Three qubits on a chain with antisymmetric exchange, and one mode with anisotropic coupling

With Pauli matrices X, Y, Z and an untruncated oscillator a, in units of a's quantum,
H = 0.25(Z₁ + Z₂) + 0.5Z₃ + 0.25(X₁Z₂ − Z₁X₂ + X₂Z₃ − Z₂X₃) + a†a + [(0.5(X₁ + X₂ + X₃) + 0.25i(Y₁ + Y₂ + Y₃))a† + h.c.].
Bound the ground energy E from below, by sums of squares and by constraints on the ground state's moments.

Bounds are rounded outwards (lower ones down, upper ones up). Gaps and percentages come from the printed numbers, unless stated otherwise.

H is real. A Ritz state with up to 16 quanta gives E ≤ −2.59783, which is S ≈ 1.39 below the uncoupled level at −1.209. Dropping the square A†A with A = 0.5(X₁ + X₂ + X₃) + 0.25i(Y₁ + Y₂ + Y₃) + a leaves −0.9375 + 0.5(Z₁ + Z₂) + 0.75Z₃ − 0.5(X₁X₂ + X₁X₃ + X₂X₃) + 0.25(X₁Z₂ − Z₁X₂ + X₂Z₃ − Z₂X₃) − 0.125(Y₁Y₂ + Y₁Y₃ + Y₂Y₃), so E ≥ −3.0878, a gap of 0.35 S.

Any other squares A†A may be dropped too, if what remains acts on the qubits alone. Letting A combine a, a† and qubit operators of the same symmetry gives −2.6705, closing 85% of that gap. Further terms in A, the best pair first, with the runners-up in brackets:
Z₁a and Z₁a†: −2.6303, 93% closed (in their place, the pair with Z₂a would reach about −2.6324 and that with X₁X₃a −2.6342).
X₁X₃a and X₁X₃a†: −2.6076, 98% closed (in their place, the pair with iY₁X₃a would reach about −2.6076 and that with X₁X₂a −2.6106).
X₁X₂a and X₁X₂a†: −2.6049, 99% closed (in their place, the pair with iY₁X₂a would reach about −2.6051 and that with Y₁Z₂Y₃a −2.6053).
iX₁Y₂a and iX₁Y₂a†: −2.6022, 99% closed (in their place, the pair with iX₁Y₃a would reach about −2.6022 and that with Z₃a −2.6023).

Pruned and rounded, such a certificate is H = R + Σ Qᵢⱼvᵢ†vⱼ, with Q positive semidefinite and given by its lower triangle:
v = (X₁, iY₁, X₂, iY₂, X₃, iY₃, X₁Z₂, X₁Z₃, X₂Z₃, a, a†),
Q = [0.402; −0.07, 0.087; 0.247, 0.042, 0.253; −0.182, 0.112, −0.019, 0.173; 0.249, 0.04, 0.251, −0.021, 0.253; −0.228, 0.123, −0.044, 0.195, −0.047, 0.227; 0.134, −0.098, −0.004, −0.143, −0.002, −0.162, 0.123; 0.1, −0.073, −0.003, −0.107, −0.001, −0.12, 0.09, 0.069; 0.068, −0.05, −0.002, −0.073, −0.001, −0.082, 0.062, 0.046, 0.033; 0.298, 0.164, 0.434, 0.102, 0.432, 0.076, −0.12, −0.089, −0.061, 0.86; 0.202, −0.086, 0.066, −0.148, 0.068, −0.174, 0.12, 0.089, 0.061, 0, 0.14].
Expanding reproduces H's terms with oscillators, here up to adjoints:
X₁a: 0.298 + 0.202 = 0.5
iY₁a: −0.164 − 0.086 = −0.25
X₂a: 0.434 + 0.066 = 0.5
iY₂a: −0.102 − 0.148 = −0.25
X₃a: 0.432 + 0.068 = 0.5
iY₃a: −0.076 − 0.174 = −0.25
a†a: 0.86 + 0.14 = 1
X₁Z₂a: −0.12 + 0.12 = 0
X₁Z₃a: −0.089 + 0.089 = 0
X₂Z₃a: −0.061 + 0.061 = 0
What remains is R = −1.76 + 0.11Z₁ − 0.056Z₂ + 0.21Z₃ − 0.3X₁X₂ + 0.25(X₁Z₂ − Z₁X₂ + X₂Z₃ − Z₂X₃) − 0.224Y₁Y₂ − 0.196Z₁Z₂ − 0.258X₁X₃ − 0.246Y₁Y₃ − 0.146Z₁Z₃ − 0.338X₂X₃ − 0.39Y₂Y₃ − 0.326Z₂Z₃ − 0.13X₁X₂Z₃ + 0.004X₁Z₂X₃, whose lowest eigenvalue gives E ≥ −2.775. This short version closes 64% of the first gap.

Allowing every A that is linear in the oscillator is the same as minimizing ⟨H⟩ over moments of degree 2 with all ⟨A†A⟩ ≥ 0, and gives −2.5989. An eigenstate also has ⟨[H, O]⟩ = 0, which that optimum violates. Of the most violated cases, these four gain most, with shares from unrounded bounds:
[H, X₁Y₂Y₃a] = −0.25i(X₁Y₂ + X₁Y₃) − 0.5Y₂Y₃ + 0.5i(X₁Y₂Z₃ + X₁Z₂Y₃) + 0.25Z₁Y₂Y₃ − 0.5iX₂Y₃a − 0.5i(X₁X₂Y₃a − Y₁Y₂Y₃a) − iX₁Y₂X₃a − X₁Y₂Y₃a + i(X₁Y₂Z₃a² + X₁Y₂Z₃a†a + X₁Z₂Y₃a² + X₁Z₂Y₃a†a) − 0.5(Z₁Y₂Y₃a² − Z₁Y₂Y₃a†a) has the mean 0.028. Imposed alone, it closes 8.3% of what is left.
[H, Y₁X₂Y₃a] = −0.25i(Y₁X₂ + X₂Y₃) − 0.5Y₁Y₃ + 0.5i(Y₁X₂Z₃ + Z₁X₂Y₃) + 0.25Y₁Z₂Y₃ + 0.5i(X₁Y₃a − Y₁X₃a) − 0.5i(X₁X₂Y₃a − Y₁Y₂Y₃a) − iY₁X₂X₃a − Y₁X₂Y₃a + i(Y₁X₂Z₃a² + Y₁X₂Z₃a†a + Z₁X₂Y₃a² + Z₁X₂Y₃a†a) − 0.5(Y₁Z₂Y₃a² − Y₁Z₂Y₃a†a) has the mean 0.021. Imposed alone, it closes 5.5% of what is left.
[H, Y₂Y₃a] = −0.25i(Y₂ + Y₃) + 0.5i(Y₂Z₃ + Z₂Y₃) − 0.5X₁Y₂Y₃ − 0.25iY₁Y₂Y₃ − 0.5iX₂Y₃a − iY₂X₃a − Y₂Y₃a − 0.5i(X₁X₂Y₃a + Z₁Z₂Y₃a) + i(Y₂Z₃a² + Y₂Z₃a†a + Z₂Y₃a² + Z₂Y₃a†a) has the mean 0.018. Imposed alone, it closes 4.2% of what is left.
[H, Z₂Z₃a] = −0.25(X₂Z₃ + Z₂X₃) − 0.5i(Y₂Z₃ + Z₂Y₃) − 0.5X₁Z₂Z₃ − 0.25iY₁Z₂Z₃ − 0.5i(Y₂a − Y₃a) − Z₂Z₃a + 0.5iZ₁Y₂Z₃a + 0.5(X₂Z₃a² − X₂Z₃a†a + Z₂X₃a² − Z₂X₃a†a) − i(Y₂Z₃a² + Y₂Z₃a†a + Z₂Y₃a² + Z₂Y₃a†a) has the mean −0.017. Imposed alone, it closes 3.4% of what is left.
A ground state has ⟨O†[H, O]⟩ ≥ 0 as well, since O cannot lower its energy. One case limits the fourth moment:
O = a²: ⟨X₁a†²a + X₂a†²a + X₃a†²a + 0.5i(Y₁a†²a + Y₂a†²a + Y₃a†²a) + 2a†²a²⟩ ≤ 0.

In the table O runs over the products whose commutator fits the degree, and ⟨Oᵢ†[H, Oⱼ]⟩ is a positive matrix. A row keeps the bound from a subset of its constraints if that came out higher.
constraints | moments | lower bound | gap/S | time
degree 2: squares | 199 | −2.5989 | 7.7e-4 | 40 ms
and [H, O] | 199 | −2.59815 | 2.3e-4 | 70 ms
and O†[H, O] | 199 | −2.59812 | 2.1e-4 | 0.4 s
degree 4: squares alone | 491 | −2.5989 | 7.7e-4 | 0.6 s
and O†[H, O] for O = a² | 491 | −2.59846 | 4.5e-4 | 0.6 s
and [H, O] | 491 | −2.59794 | 7.9e-5 | 1 s
and O†[H, O] | 491 | −2.59794* | 7.9e-5 | 30 s
*Proved, but the solver was too inaccurate to tell whether these constraints give more.
Squares of degree 4 alone gain nothing, as their quartic terms cannot cancel. The solver's residuals are bounded with the ground state's ‖aᵏψ‖ ≤ 2.25ᵏ, which follows from taking those powers for O.

With ⟨H⟩ held below the Ritz bound, the sixth row encloses these moments of the equal mixture of ground states:
moment | first row's optimum (uncertified) | proved
⟨Z₁⟩ | −0.138 | [−0.13, −0.11]
⟨Z₂⟩ | −0.284 | [−0.285, −0.281]
⟨Z₃⟩ | −0.525 | [−0.538, −0.530]
⟨X₁Z₂⟩ | −0.203 | [−0.23, −0.21]
⟨Z₁X₂⟩ | 0.003 | [−0.02, 0.00]
⟨X₂Z₃⟩ | −0.399 | [−0.44, −0.41]
⟨Z₂X₃⟩ | −0.102 | [−0.13, −0.11]
⟨X₁a⟩ | −1.273 | [−1.283, −1.273]
⟨iY₁a⟩ | 0.121 | [0.113, 0.118]